Bose–Hubbard model on the square tube at fixed chemical potential: moment bootstrap

Each site of the infinite square tube (four legs, joined by a ring of rungs at every step) holds any number of bosons, n = b†b. A site has 2 leg bonds and 2 rung bonds.
H = −Σ_leg (b_i†b_j + h.c.) − ½ Σ_rung (b_i†b_j + h.c.) + Σ n_i(n_i − 1) − ½ Σ n_i.
Bound e, the lowest energy per site over all particle numbers.

Bounds and proved ranges are rounded outwards (lower ends down, upper ends up). Gaps come from the rounded bounds.

For a first lower bound, dropping (b_i − b_j)†(b_i − b_j) ≥ 0 from every bond leaves n(n − 1) − (7/2)n on each site. For n = 0, 1, 2, … this convex function starts 0, −7/2, −5, −9/2, −2, so e ≥ −5.

Trial states give the upper bounds −3.615 from a mean-field product with ⟨n⟩ = 1.99 and |⟨b⟩| = 1.37; −3.646 from a product of clusters of 3 sites; −3.650, −3.674, −3.689 and −3.692 from matrix-product states of bond dimension 2, 4, 8 and 12.

The bootstrap works with the moments of a large periodic lattice's ground state, which stays a ground state when averaged over the space group, complex conjugation and the global phase. Let 1 be a neighbour of site 0 across a leg bond and 2 be a neighbour across a rung bond, and average over the choices. Then
e = −½⟨n⟩ + ⟨b†²b²⟩ − 2⟨b₀†b₁⟩ − ⟨b₀†b₂⟩.
Minimizing this under constraints that the ground state obeys gives a lower bound. For any operators O, the matrix ⟨O†O′⟩ is positive (positivity), and ⟨[H, O]⟩ = 0 (stationarity). As no O can lower the energy, the matrix G(O, O′) = ½⟨O†[H, O′] + O′†[H, O]⟩ is positive too (stability). For example,
G(b, b) = ½⟨n⟩ − 2⟨b†²b²⟩ + 2⟨b₀†b₁⟩ + ⟨b₀†b₂⟩
G(b†, b†) = −1/2 + (7/2)⟨n⟩ + 2⟨b†²b²⟩ − 2⟨b₀†b₁⟩ − ⟨b₀†b₂⟩
G(n, n) = 2⟨b₀†b₁⟩ + ⟨b₀†b₂⟩
G(b², b²) = −⟨b†²b²⟩ − 4⟨b†³b³⟩ + 4⟨b₀†²b₀b₁⟩ + 2⟨b₀†²b₀b₂⟩
G(b†b², b†b²) = −(3/2)⟨b†²b²⟩ − (11/2)⟨b†³b³⟩ − 2⟨b†⁴b⁴⟩ + 4⟨b₀†²b₀b₁⟩ + 2⟨b₀†²b₀b₂⟩ + 2⟨b₀†³b₀²b₁⟩ + ⟨b₀†³b₀²b₂⟩
G(b†², b†²) = 2 + 28⟨n⟩ + 25⟨b†²b²⟩ + 4⟨b†³b³⟩ − 8⟨b₀†b₁⟩ − 4⟨b₀†b₂⟩ − 4⟨b₀†²b₀b₁⟩ − 2⟨b₀†²b₀b₂⟩
G(b, b†b²) = −(3/2)⟨b†²b²⟩ − 2⟨b†³b³⟩ + 2⟨b₀†²b₀b₁⟩ + ⟨b₀†²b₀b₂⟩

The first rung is positivity for the operators 1, b₀², b₀³, and b, b† and n on site 0 and its 4 neighbours. Later rungs add stationarity and stability, which grow with the moments in use, and these groups of operators with their adjoints (not counting any that the first rung has):
hops (8 operators): b_i†b_j, n_j on bonds at site 0
far (46 operators): b within four steps
two-step (26 operators): b_i†b_k for two-step paths that contain site 0
cubics (42 operators): b_i, n_i b_i, n_i b_j, b_i†b_j² on the hops' bonds
pairs (17 operators): b_i², b_i b_j there
quartics (25 operators): b_i†²b_i², b_i†²b_i b_j, n_i n_j there
integers: ⟨O†(n₀ − m)(n₀ − m − 1)O′⟩ is positive, for m = 0…3 and O of degree 2 or less
Each dual certificate is checked in interval arithmetic. Its residual is controlled by a priori bounds ⟨b†ᵏbᵏ⟩ ≤ 2.8, 4.9, 9.1, 20, … for k = 1, 2, …, which follow from G(bᵏ, bᵏ) ≥ 0.

Each row keeps the earlier constraints. Where there was a choice, the first column shows the gap that each candidate would leave, and the best was taken. Gaps to −3.692 are relative to the size of the best trial state's hopping energy, which is 5.69.
gap if added | added | moments | largest matrix | e ≥ | gap | seconds (other candidates excluded)
– | first rung | 13 | 6 | −5.063 | 24% | 0.02
– | stationarity and stability | 21 | 6 | −5.063 | 24% | 0.02
hops 4.4%, far 24%, two-step 10%, cubics 8.5%, pairs 24%, quartics 19%, integers 23% | hops | 95 | 14 | −3.940 | 4.4% | 0.05
far 4.3%, two-step 2.7%, cubics 2.9%, pairs 3.7%, quartics 2.9%, integers 4.4% | two-step | 223 | 40 | −3.846 | 2.7% | 0.2
far 2.4%, cubics 2.0%, pairs 2.2%, quartics 1.5%, integers 2.7% | quartics | 450 | 65 | −3.779 | 1.5% | 0.4
far 1.3%, cubics 1.4%, pairs 1.5%, integers 1.5% | far | 480 | 65 | −3.764 | 1.3% | 0.5
cubics 0.74%, pairs 1.3%, integers 1.3% | cubics | 1072 | 65 | −3.734 | 0.74% | 4
pairs 0.74%, integers 0.74% | pairs | 1072 | 65 | −3.734 | 0.74% | 4
– | integers | 1092 | 65 | −3.734 | 0.74% | 4
The last rung has 134 stationarity equations. Its gap is 2.1% without stability, 1.4% without far, 1.3% without quartics, 1.3% without cubics, 1.1% without two-step, 1.0% without hops, 0.76% without stationarity and still 0.74% without integers or without pairs.

Some optimal moments of the first and last rungs follow. They are uncertified, and quantities at an optimum use their unrounded values. Extremizing a moment on the last rung, with the energy held below the best trial state's, proves a range for it. A dash marks a first-rung moment that isn't in e, or a range that wasn't calculated.
moment | first rung | last rung | proved range
⟨n⟩ | 2.25 | 2.01 | 1.95 to 2.07
⟨b†²b²⟩ | 2.81 | 3.00 | 2.82 to 3.18
⟨b₀†b₁⟩ | 2.25 | 1.92 | 1.85 to 1.97
⟨b₀†b₂⟩ | 2.250 | 1.892 | –
⟨n₀n₁⟩ | – | 3.873 | –
⟨b†³b³⟩ | – | 3.216 | –
At the last optimum, G(b, b†b²)² ≤ G(b, b) G(b†b², b†b²) reads 1.13² ≤ 0.733 × 4.70. The bounds leave open whether the density is exactly 2. In all, −3.734 ≤ e ≤ −3.692. Fitted to the last rung's moments, the operator A ≈ b₀ + 0.25n₀b₀ − 0.48 Σ_leg b_j − 0.22 Σ_rung b_j + 0.029n₀ Σ_leg b_j + 0.012n₀ Σ_rung b_j − 0.04 Σ_leg n_j b_j − 0.016 Σ_rung n_j b_j has ⟨A†A⟩ = 0.0013 before rounding, against 2.0 for its first term alone, so its square is a nearly tight constraint.

With stationarity, stability, hops, two-step and quartics added, at other chemical potentials:
coefficient of Σ n | e ≥ | trial state's e | ⟨n⟩
1/2 | −2.019 | −1.948 | 1.21 to 1.61
0 | −2.833 | −2.749 | 1.47 to 1.88
−1 | −4.855 | −4.758 | 2.00 to 2.41
−3/2 | −6.07 | −5.95 | 2.26 to 2.67